Order of two Bloch levels at L in a face-centred cubic lattice with space group Fd3̄m

A particle in the infinite continuum has H = −∇² + V, with

V = −2 C₁ + 0.6 C₂
C₁ = sin(x + y) sin z + cos(x − y) cos z
C₂ = cos(2x + 2y) − cos(2x − 2y) + cyclic

Lengths are in units of a/2π and energies of (2πħ/a)²/2m, for a cube of side a. Reciprocal vectors G = (h, j, l) have integer entries that are all even or all odd, and |G|² = h² + j² + l².

At Bloch vector k = (1/2, 1/2, 1/2), sector A is odd under (x, y, z) → (−y, −x, −z) and (−y, −z, −x). Sector B is even under (z, y, x) and (−y, −x, −z). Bound their lowest levels, E_A and E_B, and Δ = E_B − E_A. “+ cyclic” adds the two images, under x → y → z → x, of all the terms before it in its sum.

Bounds are rounded outwards (lower ones down, upper ones up), and each term in a sum's upper bound is rounded up. Percentages, and bounds on Δ for this V, come from the printed numbers.

Term by term V ≥ −(2×2 + 0.6×6) = −7.6, and subdividing the cell proves V ≥ v = −6.43.

Sector A has symmetrized waves of kinetic energy 0.75, 2.75, 4.75, …, of which six are needed.

function | kinetic energy t | mean square
f₁ = sin(x/2 + y/2 + z/2) | 0.75 | 1/2
f₂ = sin(3x/2 − y/2 − z/2) + cyclic | 2.75 | 3/2
f₃ = sin(3x/2 + 3y/2 − z/2) + cyclic | 4.75 | 3/2
f₄ = sin(3x/2 + 3y/2 + 3z/2) | 6.75 | 1/2
f₅ = sin(5x/2 − 3y/2 + z/2) + sin(5x/2 + y/2 − 3z/2) + cyclic | 8.75 | 3
f₆ = sin(5x/2 + 5y/2 + z/2) + cyclic | 12.75 | 3/2

C₁f₁ = (1/4) f₁ + (1/4) f₂ + (1/4) f₃ − (1/4) f₄
C₂f₁ = −(1/2) f₃ − (1/2) f₅ + (1/2) f₆
Vf₁ = −0.5 f₁ − 0.5 f₂ − 0.8 f₃ + 0.5 f₄ − 0.3 f₅ + 0.3 f₆

So f₁ has energy θ = 0.75 − 0.5 = 0.25, and squared couplings (after normalization) w₂ = 0.5²×3 = 0.75, w₃ = 0.8²×3 = 1.92, w₄ = 0.5² = 0.25, w₅ = 0.3²×6 = 0.54 and w₆ = 0.3²×3 = 0.27. W = V − v is nonnegative with mean 5.93 in f₁, so Cauchy–Schwarz gives W ≥ |Wf₁⟩⟨Wf₁|/⟨f₁, Wf₁⟩ (Aronszajn). This rank-one term lifts the lowest level of −∇² + v from −5.68 to at least E, for any E between that and the next level, −3.68, at which Σ w/(t + v − E) ≤ 5.93²/(E + 5.68) − 5.93. At E = −3.75 the left side is 0.75/0.07 + 1.92/2.07 + 0.25/4.07 + 0.54/6.07 + 0.27/10.07 ≤ 10.715 + 0.928 + 0.062 + 0.089 + 0.027 = 11.821 and the right is at least 12.29, so E_A ≥ −3.75. V averages −0.6 in f₃, so f₁ + u f₃ has energy (0.25 − 4.8 u + 12.45 u²)/(1 + 3 u²), and u = 0.18 gives E_A ≤ −0.19.

Sector B starts at t = 0.75, 2.75, 4.75, …, of which six are needed.

function | t | mean square
g₁ = cos(x/2 + y/2 + z/2) | 0.75 | 1/2
g₂ = cos(3x/2 − y/2 − z/2) + cyclic | 2.75 | 3/2
g₃ = cos(3x/2 + 3y/2 − z/2) + cyclic | 4.75 | 3/2
g₄ = cos(3x/2 + 3y/2 + 3z/2) | 6.75 | 1/2
g₅ = cos(5x/2 − 3y/2 + z/2) + cos(5x/2 + y/2 − 3z/2) + cyclic | 8.75 | 3
g₆ = cos(5x/2 + 5y/2 + z/2) + cyclic | 12.75 | 3/2

C₁g₁ = −(1/4) g₁ + (1/4) g₂ + (1/4) g₃ − (1/4) g₄
C₂g₁ = (1/2) g₃ − (1/2) g₅ + (1/2) g₆
Vg₁ = 0.5 g₁ − 0.5 g₂ − 0.2 g₃ + 0.5 g₄ − 0.3 g₅ + 0.3 g₆

Here θ = 0.75 + 0.5 = 1.25, and w₂ = 0.5²×3 = 0.75, w₃ = 0.2²×3 = 0.12, w₄ = 0.5² = 0.25, w₅ = 0.3²×6 = 0.54 and w₆ = 0.3²×3 = 0.27. Now W has mean 6.93, and E = −3.73 lies between −5.68 and −3.68. The sum is 0.75/0.05 + 0.12/2.05 + 0.25/4.05 + 0.54/6.05 + 0.27/10.05 ≤ 15.000 + 0.059 + 0.062 + 0.090 + 0.027 = 15.238, against 6.93²/1.95 − 6.93 ≥ 17.698, so E_B ≥ −3.73. V averages −1.6 in g₂, so g₁ + u g₂ has energy (1.25 − 3 u + 3.45 u²)/(1 + 3 u²), and u = 0.61 gives E_B ≤ 0.34.

So far −3.54 ≤ Δ ≤ 4.09, which leaves the order open. Now let P project on a sector's n functions of least kinetic energy, listed above or not. Ritz's upper bound ignores the rest. Schur's lower bound keeps the couplings to them, but lowers V to −6.43 among them. Aronszajn's lowers W = V + 6.43 ≥ 0 to WP(PWP)⁻¹PW, and also bounds the second level, which Temple's inequality needs.

sector | n | Ritz (upper) | Schur | Aronszajn | Temple | (upper − best lower)/splitting | time
A | 1 | 0.25 | −3.92 | −3.75 | no bound | 683% | 5 ms
A | 3 | −0.45 | −1.29 | −1.13 | −3.92 | 116% | 6 ms
A | 7 | −0.69 | −0.83 | −0.82 | −0.96 | 22% | 5 ms
A | 16 | −0.7736 | −0.7772 | −0.7770 | −0.7914 | 0.58% | 6 ms
A | 39 | −0.776405 | −0.776420 | −0.776420 | −0.776550 | 0.0026% | 9 ms
A | 86 | −0.77641806 | −0.77641807 | −0.77641807 | −0.77641813 | 1.7×10⁻⁶% | 19 ms
B | 1 | 1.25 | −3.84 | −3.73 | no bound | 850% | 5 ms
B | 3 | 0.33 | −1.16 | −0.86 | no bound | 203% | 5 ms
B | 7 | −0.10 | −0.24 | −0.23 | −0.78 | 22% | 5 ms
B | 16 | −0.1866 | −0.1920 | −0.1917 | −0.2444 | 0.87% | 7 ms
B | 39 | −0.190840 | −0.190852 | −0.190851 | −0.191108 | 0.0019% | 9 ms

Hence 0.58556706 ≤ Δ ≤ 0.58557807, and A is lower. Among all the levels at this k (uncertified), E_A is band 1 and E_B is band 2.

First-order perturbation theory gives Δ = 1. Second order gives 0.25 − 0.75/2 − 1.92/4 − 0.25/6 − 0.54/8 − 0.27/12 ≈ −0.7367 for A, which is provably too high, by about 6.8% of |Δ|. For B it gives 1.25 − 0.75/2 − 0.12/4 − 0.25/6 − 0.54/8 − 0.27/12 ≈ 0.7133, which is provably too high, by about 154% of |Δ|.

With λV in place of V, the two unrounded second-order sums predict Δ ≈ λ + 0.45 λ².

λ | predicted | certified Δ
−1 | −0.550 | [−0.556, −0.555]
0.25 | 0.278 | [0.270, 0.271]
0.5 | 0.613 | [0.520, 0.521]
1 | 1.45 | [0.585, 0.586]
2 | 3.80 | [0.283, 0.284]
4 | 11.2 | [0.0634, 0.0635]